A sum of squares for two coupled anharmonic coordinates

(a) A particle in two dimensions has H = −∇² + V with V = 9x⁴ + x²y²/4 + 4y⁴ − y²/2 (ħ²/2m = 1). E₀ is its lowest energy. Enclose E₀ between a sum of squares and a Gaussian.
(b) As in (a), with V = 9x⁴ + x²y²/2 + 4y⁴ − y²/2.
(c) As in (a), with V = 9x⁴ + 9x²y² + 4y⁴ − y²/2.

Bounds are rounded outwards (lower ones down, upper ones up). Gaps and percentages come from the rounded numbers as printed.

(a) For any real vector field W, H = ΣAᵢ†Aᵢ + U with Aᵢ = ∂ᵢ + Wᵢ and U = V + div W − |W|². So E₀ ≥ min U.

W = (3x/2, 3y/2) has div W = 3 and |W|² = 9x²/4 + 9y²/4, so
  U = 9x⁴ + x²y²/4 + 4y⁴ − 9x²/4 − 11y²/4 + 3
    = 9(x² − y²/24 − 1/8)² + (255/64)(y² − 91/255)² + x²y² + 2399/1020
and E₀ ≥ 2399/1020 > 2.35.

W = (2x, 3y/2) has div W = 7/2 and |W|² = 4x² + 9y²/4, so
  U = 9x⁴ + x²y²/4 + 4y⁴ − 4x² − 11y²/4 + 7/2
    = 9(x² − y²/24 − 2/9)² + (255/64)(y² − 56/153)² + x²y² + 2315/918
and E₀ ≥ 2315/918 > 2.52.

Upper bound. Let ψ² be Gaussian with variances (α, β) and mean 0, so that its kinetic energy is 1/(4α) + 1/(4β). Here ⟨V⟩ = 27α² + αβ/4 + 12β² − β/2. With α = 1/6 and β = 1/4, E₀ ≤ (3/2 + 1) + (3/4 + 1/96 + 3/4 − 1/8) = 373/96 < 3.89.

So 2.52 ≤ E₀ ≤ 3.89, a gap of 36% of the zero-point energy (3.80). Numerically (uncertified) E₀ ≈ 3.783. On the same scale the lower bounds 2.35 and 2.52 miss it by 38% and 33%, and the upper by 2.8%.

(b) W = (3x/2, 3y/2) has div W = 3 and |W|² = 9x²/4 + 9y²/4, so
  U = 9x⁴ + x²y²/2 + 4y⁴ − 9x²/4 − 11y²/4 + 3
    = 9(x² − y²/36 − 1/8)² + (575/144)(y² − 81/230)² + x²y² + 435/184
and E₀ ≥ 435/184 > 2.36.

W = (2x, 3y/2) has div W = 7/2 and |W|² = 4x² + 9y²/4, so
  U = 9x⁴ + x²y²/2 + 4y⁴ − 4x² − 11y²/4 + 7/2
    = 9(x² + y²/36 − 2/9)² + (575/144)(y² − 38/115)² + 241/92
and E₀ ≥ 241/92 > 2.61.

Upper bound. Here ⟨V⟩ = 27α² + αβ/2 + 12β² − β/2. With α = 1/6 and β = 1/4, E₀ ≤ (3/2 + 1) + (3/4 + 1/48 + 3/4 − 1/8) = 187/48 < 3.90.

So 2.61 ≤ E₀ ≤ 3.90, a gap of 34% of the zero-point energy (3.81). Numerically (uncertified) E₀ ≈ 3.793. On the same scale the lower bounds 2.36 and 2.61 miss it by 38% and 31%, and the upper by 2.8%.

(c) W = (2x, 2y) has div W = 4 and |W|² = 4x² + 4y², so
  U = 9x⁴ + 9x²y² + 4y⁴ − 4x² − 9y²/2 + 4
    = 9(x² + y²/2 − 2/9)² + (7/4)(y² − 5/7)² + 671/252
and E₀ ≥ 671/252 > 2.66.

W = (5x/2, 2y) has div W = 9/2 and |W|² = 25x²/4 + 4y², so
  U = 9x⁴ + 9x²y² + 4y⁴ − 25x²/4 − 9y²/2 + 9/2
    = 9(x² + y²/2 − 25/72)² + (7/4)(y² − 11/28)² + 1585/504
and E₀ ≥ 1585/504 > 3.14.

Upper bound. Here ⟨V⟩ = 27α² + 9αβ + 12β² − β/2. With α = 3/20 and β = 1/5, E₀ ≤ (5/3 + 5/4) + (243/400 + 27/100 + 12/25 − 1/10) = 5009/1200 < 4.18.

So 3.14 ≤ E₀ ≤ 4.18, a gap of 25% of the zero-point energy (4.11). Numerically (uncertified) E₀ ≈ 4.099. On the same scale the lower bounds 2.66 and 3.14 miss it by 35% and 23%, and the upper by 2.0%.